Contact forces on a line: energy bounds for AABBC with masses 3 : 1 : 2

Particles on a continuous line, at zero total momentum, have H = Σpᵢ²/2mᵢ − Σgᵢⱼ δ(xᵢ − xⱼ), with ħ = 1, masses m_A = 3, m_B = 1 and m_C = 2, and couplings g_AA = 2, g_AB = 1, g_AC = 2, g_BB = −1 and g_BC = 2. Like particles are bosons. Bound the bottom E of the spectrum of AABBC, and test its stability.

Bounds given as decimals are rounded outwards (lower ones down, upper ones up), and decimal values of ε down. Percentages come from the printed numbers.

Pairs. If the kinetic energy is shared out as Σaᵢⱼpᵢⱼ², with pᵢⱼ conjugate to xᵢ − xⱼ, each attractive pair contributes at least −g²/4a. With μ the reduced mass, the naive a = 1/(8μ) drops the pairs' overall motion, and Hall and Post's a = (mᵢ + mⱼ)/(2μΣm) does not. Their optimized version also mixes spectators' momenta into each pᵢⱼ (particles are numbered alphabetically). Percentages are gaps to the best upper bound, relative to its size.
The attractive pairs AA, AB, AC and BC get a = (1/12, 1/6, 5/48, 3/16) and E ≥ −12 + 4 × (−3/2) + 2 × (−48/5) + 2 × (−16/3) = −718/15 (155%), or a = (1/5, 4/15, 5/24, 9/40) and E ≥ −5 + 4 × (−15/16) + 2 × (−24/5) + 2 × (−40/9) ≥ −27.24 (45%). With p₁₂ = (p₁ − p₂)/2, p₁₃ = (p₁ − p₃)/2 + (31/96)(p₂ + p₄) + (29/96)p₅, p₁₅ = (p₁ − p₅)/2 + (5/78)p₂ + (1/78)(p₃ + p₄) and p₃₅ = (p₃ − p₅)/2 − (57/194)(p₁ + p₂) − (61/194)p₄, the shares can be a = (0.21867, 0.18844, 0.23951, 0.36853), rounded down, and E ≥ −23.66 (26%).

Orderings. Cut space into the orderings of the particles, and split each contact's g into shares y and y′ for the two orderings that meet there. In one ordering, give the particles numbers u that step up by y from left to right. Completing the squares |∂ᵢΨ + 2mᵢuᵢΨ|², with Σmu shifted to 0, absorbs those shares and leaves the energy ε = −2[Σmu² − (Σmu)²/Σm], so E ≥ min ε. One choice is y = g/2. Another is Barta's, 2mᵢuᵢ = −∂ᵢ ln ψ for ψ = exp(−Σκᵢⱼ|xᵢ − xⱼ|) with κ = μg, and then ε is ψ's local energy. Mirror images are counted together.
Here κ = 3 (AA), 3/4 (AB), 12/5 (AC), −1/2 (BB) and 4/3 (BC).
ordering | ε for y = g/2 | 2mu from ψ | its ε
AABBC | −209/20 | −69/10, −9/10, 2/3, −1/3, 112/15 | −22.29
AABCB | −131/5 | −69/10, −9/10, 2/3, 24/5, 7/3 | −16.78
AACBB | −85/4 | −69/10, −9/10, 32/15, 10/3, 7/3 | −17.49
ABABC | −16 | −69/10, −5/6, 3/5, −1/3, 112/15 | −22.34
ABACB | −369/20 | −69/10, −5/6, 3/5, 24/5, 7/3 | −16.83
ABBAC | −6 | −69/10, −5/6, −11/6, 21/10, 112/15 | −24.64
ABBCA | −281/20 | −69/10, −5/6, −11/6, 8/3, 69/10 | −19.68
ABCAB | −129/5 | −69/10, −5/6, 0, 27/5, 7/3 | −15.87
ABCBA | −31 | −69/10, −5/6, 0, 5/6, 69/10 | −16.57
ACABB | −69/4 | −69/10, −8/3, 39/10, 10/3, 7/3 | −20.53
ACBAB | −509/20 | −69/10, −8/3, 11/6, 27/5, 7/3 | −18.98
BAABC | −99/5 | −7/3, −27/5, 3/5, −1/3, 112/15 | −21.64
BAACB | −449/20 | −7/3, −27/5, 3/5, 24/5, 7/3 | −16.13
BABAC | −66/5 | −7/3, −27/5, −11/6, 21/10, 112/15 | −23.94
BACAB | −21 | −7/3, −27/5, 0, 27/5, 7/3 | −15.17
BBAAC | −281/20 | −7/3, −10/3, −39/10, 21/10, 112/15 | −25.49
Halving is limited by ABCBA, where u = (0, 1/2, 3/2, 5/2, 3) and E ≥ −2[38 − 15²/10] = −31 (65%). Barta's choice is limited by BBAAC, and gives E ≥ −25.49 (36%).

Best shares. Maximizing min ε, with y + y′ ≥ g at each contact, is a convex problem, whose solution is rounded here. The last column compares its multipliers with the orderings' probabilities in the best one-term trial state, each rounded so that they add up to 1.
ordering | y | ε | probability
AABBC | 1, 0.511, −0.5, 1.763 | −18.89 | 0.028 / 0.026
AABCB | 1, 0.331, 1.075, 0.237 | −18.89 | 0.064 / 0.069
AACBB | 1, 0.913, 0.925, −0.5 | −18.87 | 0.090 / 0.090
ABABC | 0.699, 0.489, −0.119, 1.708 | −18.88 | 0.028 / 0.026
ABACB | 0.567, 0.669, 1.114, 0.292 | −18.87 | 0.064 / 0.069
ABBAC | 0.737, −0.5, 1.119, 1.289 | −18.87 | 0.022 / 0.020
ABBCA | 0.692, −0.5, 1.399, 0.711 | −18.88 | 0.020 / 0.020
ABCAB | 0.514, 0.764, 0.886, 0.395 | −18.88 | 0.058 / 0.063
ABCBA | 0.605, 0.601, 0.601, 0.605 | −18.90 | 0.011 / 0.012
ACABB | 0.791, 1.087, 0.855, −0.5 | −18.90 | 0.084 / 0.077
ACBAB | 0.746, 1.236, 0.145, 0.308 | −18.88 | 0.055 / 0.054
BAABC | 0.301, 1, −0.001, 1.564 | −18.89 | 0.077 / 0.070
BAACB | 0.433, 1, 1.056, 0.436 | −18.89 | 0.165 / 0.186
BABAC | 0.263, 0.213, 1.001, 1.254 | −18.90 | 0.062 / 0.055
BACAB | 0.486, 0.944, 0.944, 0.486 | −18.88 | 0.074 / 0.085
BBAAC | −0.5, 0.787, 1, 1.209 | −18.88 | 0.098 / 0.078
So E ≥ −18.90, and with six decimals in y, E ≥ −18.88 (0.69%, 0.1 s).

Upper bounds. The state exp(−Σ c × gap between neighbours) is continuous if each rate c depends only on the two groups that the gap separates, and an ordering then has weight Π1/c, as does its mirror image.
Barta's ψ has c = 69/10 (A|ABBC), 7/3 (B|AABC), 112/15 (C|AABB), 39/5 (AA|BBC), 116/15 (AB|ABC), 287/30 (AC|ABB), 17/3 (BB|AAC) and 107/15 (BC|AAB), and the weighted mean of its unrounded ε gives E ≤ −18.55. Rates (7, 2.6, 6.9, 8, 8, 9.3, 5.6, 7.3) give −18.71, and a sum of six such terms gives −18.75 (8.4 s).

Result. The same method bounds the fragments, whose energies are the break-up thresholds. For the whole cluster, −18.88 ≤ E ≤ −18.75. The thresholds obey E(AABC) ≥ −15.18, E(AAC) + E(BB) ≥ −10.39, E(ABBC) ≥ −7.13 and E(AAB) + E(BC) ≥ −5.71, and the rest are no lower than the last, so AABBC is stable by at least 3.5.